Ising model on the hexagonal lattice of chains, with J₁, J₂ and Y

The infinite hexagonal lattice of chains consists of the integer points (x, y, z), with metric R² = 3x² + 3xy + 3y² + 2z². Each site has a spin σ = ±1, and H = Σ J σᵢσⱼ + Σ Y σᵢσⱼσₖσₗ, counting each pair once, with couplings labelled by symmetry class. Y acts on every image of the tetrahedron (0,0,0), (1,0,0), (0,1,0), (0,0,1) (12 per site).

class | R² | example | pairs per site
1 | 2 | (0,0,0) to (0,0,1) | 1
2 | 3 | (0,0,0) to (1,0,0) | 3

Bound the ground-state energy per site, E₀, for (J₁, J₂, Y) = (−4, 3, −1), (4, 3, 1), (4, 1, −1) and (−4, 1, 1).

With spatial averages C = ⟨σᵢσⱼ⟩ and U = ⟨σᵢσⱼσₖσₗ⟩, the energy per site is E = J₁C₁ + 3J₂C₂ + 12YU. An inequality that holds in every state of a small cluster can be averaged over all the cluster's symmetry images. That makes it a linear constraint on these moments in any configuration, periodic or not. Below, a, b, c, … are the values on a cluster's sites, in order, and brackets give the classes of their pairs. Each step adds a constraint that the last optimum violates, and minimizes E again. The steps were picked from a wider search, with the final certificate known.

For (−4, 3, −1), E = −4C₁ + 9C₂ − 12U. Term by term, E ≥ −25 at the moments (C₁, C₂, U) = (1, −1, 1).
On the equilateral triangle a (0,0,0), b (1,0,0), c (0,1,0) [all pairs in class 2], ⟨(a+b+c)²⟩ = 3 + 6C₂ ≥ 1, as the sum is odd, so L₁ = 1 + 3C₂ ≥ 0. It was −2 at the last optimum; now linear programming gives E ≥ −19 at (1, −1/3, 1).
On the tetrahedron a (0,0,0), b (1,0,0), c (0,1,0), d (0,0,1), add these lines, whose means follow the arrows:
  −ad → −C₁
  bc → C₂
  −abcd → −U
Over 2⁴ states the least sum is −1, so L₂ = 1 − C₁ + C₂ − U ≥ 0. It was −4/3; now E ≥ −41/3 at (−1/3, −1/3, 1).
On a (0,0,0), b (1,0,0), c (0,1,0), d (0,0,1), e (1,0,1), add:
  de → C₂
  −(abcd + abce) → −2U
Over 2⁵ states the least sum is −1, so L₃ = 1 + C₂ − 2U ≥ 0. It was −4/3; now E ≥ −25/3 at (1/3, −1/3, 1/3).
The certificate is E + 25/3 = (1/3)L₁ + 4L₂ + 4L₃, in which no term is negative. From above, a search of periodic cells suggests σ = −1 only where 2x − 2y + 3z ≡ 0, 1, 4 mod 6 (6-site cell). Per cell 2 of 6 and 12 of 18 pairs are antiparallel, which matches the optimum, so E₀ = −25/3.
Relative to the ordering energy (a uniformly random configuration’s energy minus this one’s), 25/3, the gap went 200%, 128%, 64%, 0, and dropping one constraint reopens it to 8.0% (L₁), 32% (L₂) or 64% (L₃). For general couplings the multipliers are (J₁ + 6J₂ + 12Y)/6 on L₁, −J₁ on L₂ and (J₁ − 12Y)/2 on L₃. Varying J₂ alone, the proof holds for J₂ ≥ 8/3. Below 8/3 the structure is beaten by σ = +1 everywhere, with moments (1, 1, 1).

For (4, 3, 1), E = 4C₁ + 9C₂ + 12U. With L₁ to L₃, E ≥ −19 at (−1, −1/3, −1).
On the sites of L₂, add:
  ad → C₁
  bc → C₂
  abcd → U
Over 2⁴ states the least sum is −1, so L₄ = 1 + C₁ + C₂ + U ≥ 0. It was −4/3; now E ≥ −41/3 at (1/3, −1/3, −1).
On the sites of L₃, add:
  de → C₂
  abcd + abce → 2U
Over 2⁵ states the least sum is −1, so L₅ = 1 + C₂ + 2U ≥ 0. It was −4/3; now E ≥ −25/3 at (−1/3, −1/3, −1/3).
The certificate is E + 25/3 = (1/3)L₁ + 4L₄ + 4L₅. Take σ = +1 only where x − y − z ≡ 0 mod 3 (3-site cell). Per cell 2 of 3 and 6 of 9 pairs are antiparallel, which matches the optimum, so E₀ = −25/3.
Relative to the ordering energy, 25/3, the gap went 128%, 64%, 0, and dropping one constraint reopens it to 8.0% (L₁), 32% (L₄) or 64% (L₅). The simpler choice of σ = −1 only where z ≡ 0 mod 2 (2-site cell) has moments (−1, 1, −1), so the certificate's nonzero term is L₁ = 4, and it lies (1/3)·4 = 4/3 above the lower bound.

For (4, 1, −1), E = 4C₁ + 3C₂ − 12U. With L₁ to L₅, E ≥ −13 at (−1, 1, 1).
On the sites of L₂, add:
  ad → C₁
  −bc → −C₂
  −abcd → −U
Over 2⁴ states the least sum is −1, so L₆ = 1 + C₁ − C₂ − U ≥ 0. It was −2; now E ≥ −9 at (−1, −1/3, 1/3).
The certificate is E + 9 = 5L₃ + 2L₆ + 2(1 + C₁). Take σ = −1 only where y + z ≡ 0 mod 2 (2-site cell). Per cell 2 of 2 and 4 of 6 pairs are antiparallel, which matches the optimum, so E₀ = −9.
Relative to the ordering energy, 9, the gap went 44%, 0, and dropping one constraint reopens it to 59% (L₃) or 44% (L₆). As C₂ = −1/3 + (1/3)L₃ − (2/3)L₆ + (2/3)(1 + C₁), any configuration within ε of E₀ has −1/3 − (1/3)ε ≤ C₂ ≤ −1/3 + (1/3)ε.

For (−4, 1, 1), E = −4C₁ + 3C₂ + 12U. With L₁ to L₆, E ≥ −13 at (1, 1, −1).
On the sites of L₂, add:
  −ad → −C₁
  −bc → −C₂
  abcd → U
Over 2⁴ states the least sum is −1, so L₇ = 1 − C₁ − C₂ + U ≥ 0. It was −2; now E ≥ −9 at (1, −1/3, −1/3).
The certificate is E + 9 = 5L₅ + 2L₇ + 2(1 − C₁). Take σ = −1 only where y ≡ 0 mod 2 (2-site cell). Per cell 0 of 2 and 4 of 6 pairs are antiparallel, which matches the optimum, so E₀ = −9.
Relative to the ordering energy, 9, the gap went 44%, 0, and dropping one constraint reopens it to 59% (L₅) or 44% (L₇). For general couplings the multipliers are J₂ + 4Y on L₅, 4Y − 2J₂ on L₇ and 2J₂ − J₁ − 4Y on (1 − C₁). Varying J₂ alone, the proof holds for 0 ≤ J₂ ≤ 2. Below 0 the structure is beaten by σ = −1 only where z ≡ 0 mod 2 (2-site cell), with moments (−1, 1, −1).

The searches whose results were kept took 0.05 s, with candidate clusters and inequalities already listed.